A three-state model of the dipole moment μ_y of cytosine, bounded by hand

Cytosine, C₄H₅N₃O, is the planar ring NH–C(O)–N–C(NH₂)–CH–CH, numbered 1 to 6 in that order, with O7 on C2 and N8 on C4. The ring atoms lie on a circle in the yz plane, with z pointing from its centre to N1 and numbers increasing from +z towards +y, and outside bonds are radial (120° angles within substituents). It has N1–C2 = 1.41, C2–N3 = 1.39, N3–C4 = 1.32, C4–C5 = 1.44, C5–C6 = 1.36, C6–N1 = 1.36, C2–O7 = 1.22, C4–N8 = 1.35, N–H = 1.01 and C–H = 1.09 Å. Take the Coulomb Hamiltonian Ĥ of 10 π electrons (48 more are frozen) in 8 orbitals: π₁² π₂² π₃² π₄² π₅² of Hartree–Fock (RHF) in cc-pVDZ, and the 3 virtual π combinations closest to the STO-3G space. A is the dipole moment μ_y, Σqy over all charges q, about the centre of nuclear charge (in D).

Keep only the RHF determinant Φ and the normalized parts π₅² → π₇² of ĤΦ and π₅ → π₇ of AΦ. In that order, rounding defines a finite model. With rows separated by semicolons, the energy above Φ's, in 0.01 Eh, is
H = [0, 6, 0; 6, 78, −2; 0, −2, 41],
and A = −7.026 + 0.1B, with
B = [0, 0, 39; 0, −22, 39; 39, 39, −11].
Enclose ⟨B⟩ in the lowest eigenvector ψ of H, whose eigenvalue is E₀. Bounds are rounded outwards.

The bounds on s² and 2sΔ, and the second proof's energy U, are rounded up before they are used. Widths and the percentage come from the printed numbers.

Without its first row and column, H has Gershgorin discs that start at 78 − 2 = 76 and 41 − 2 = 39. By interlacing, its second eigenvalue is at least β = 39. The discs of B give −89 ≤ B ≤ 67. A trial vector with mean energy U and variance σ² is within an angle of ψ whose sine s obeys s² ≤ σ²/(σ² + (β − U)²). If B has mean b and variance Δ² in it, splitting ψ along and across it gives b − 2sΔ − s²(b + 89) ≤ ⟨B⟩ ≤ b + 2sΔ + s²(67 − b).

Φ itself has U = b = 0, σ² = 6² = 36 and Δ² = 39² = 1521. So s² ≤ 36/(36 + 39²) ≈ 0.0232, 2sΔ ≤ 11.9, and ⟨B⟩ lies in [−14, 14].

First-order perturbation theory gives (1, −6/78, 0/41), and 20 times that rounds to v = (20, −2, 0). Then v·v = 404, Hv = (−12, −36, 4) and Bv = (0, 44, 702), so U = −168/404 ≈ −0.41584, σ² = 1456/404 − U² ≈ 3.4310, b = −88/404 ≈ −0.218 and Δ² = 494740/404 − b² ≈ 1225. So s² ≤ 3.4310/(3.4310 + 39.416²) ≈ 0.00221, 2sΔ ≤ 3.30, and ⟨B⟩ lies in [−3.8, 3.3].

Correcting each entry but the first by its residual over H_ii − U gives (20, −2 + 36.8/78.4, −4/41.4), and 5 times that rounds to v = (100, −8, 0). Then v·v = 10064, Hv = (−48, −24, 16) and Bv = (0, 176, 3588), so U = −4608/10064 ≈ −0.457870, σ² = 3136/10064 − U² ≈ 0.10196, b = −1408/10064 ≈ −0.140 and Δ² = 12904720/10064 − b² ≈ 1282. So s² ≤ 0.10196/(0.10196 + 39.458²) ≈ 6.55×10⁻⁵, 2sΔ ≤ 0.580, and ⟨B⟩ lies in [−0.8, 0.5].

Correcting each entry but the first by its residual over H_ii − U gives (100, −8 + 27.7/78.5, −16/41.5), and 5 times that rounds to v = (500, −38, −2). Then v·v = 251448, Hv = (−228, 40, −6) and Bv = (−78, 758, 18040), so U = −115508/251448 ≈ −0.45937132, σ² = 53620/251448 − U² ≈ 0.0022229, b = −103884/251448 ≈ −0.413 and Δ² = 326022248/251448 − b² ≈ 1296. So s² ≤ 0.0022229/(0.0022229 + 39.459²) ≈ 1.43×10⁻⁶, 2sΔ ≤ 0.0862, and ⟨B⟩ lies in [−0.50, −0.32].

A second proof needs no gap. If H + λB − L is positive, its mean in ψ gives λ⟨B⟩ ≥ L − E₀ ≥ L − U, with U = −0.45937 from the last v. Each L is just under the lowest eigenvalue of H + λB, found numerically, at the best of 12 round λ of each sign. For λ = 0.001 and L = −0.45983 that matrix is [0.45983, 6, 0.039; 6, 78.43783, −1.961; 0.039, −1.961, 41.44883]. Eliminating from the last row up, exactly but shown rounded, leaves [0.459793, 6.001845; 6.001845, 78.345052], and finally 0.459793 − 6.001845²/78.345052 ≈ 5×10⁻⁶. All pivots are positive, so ⟨B⟩ ≥ (−0.45983 + 0.45937)/0.001 = −0.46.

For λ = −0.001 and L = −0.45905 that matrix is [0.45905, 6, −0.039; 6, 78.48105, −2.039; −0.039, −2.039, 41.47005]. Eliminating from the last row up, exactly but shown rounded, leaves [0.459013, 5.998082; 5.998082, 78.380796], and finally 0.459013 − 5.998082²/78.380796 ≈ 1×10⁻⁵. All pivots are positive, so ⟨B⟩ ≤ (−0.45905 + 0.45937)/(−0.001) = −0.32.

The second proof's interval is 1.3 times narrower than the first proof's best. Together they put ⟨B⟩ in [−0.46, −0.32], and this model's ⟨A⟩ in [−7.072, −7.058] D. Diagonalization (uncertified) gives E₀ = −0.45940, a second eigenvalue of 40.9 against β = 39, and ⟨B⟩ = −0.393, of whose size the width is 36%. With all ¹A′ states of these orbitals, ⟨A⟩ would be −6.33; the bounds cover neither the truncation nor the rounding.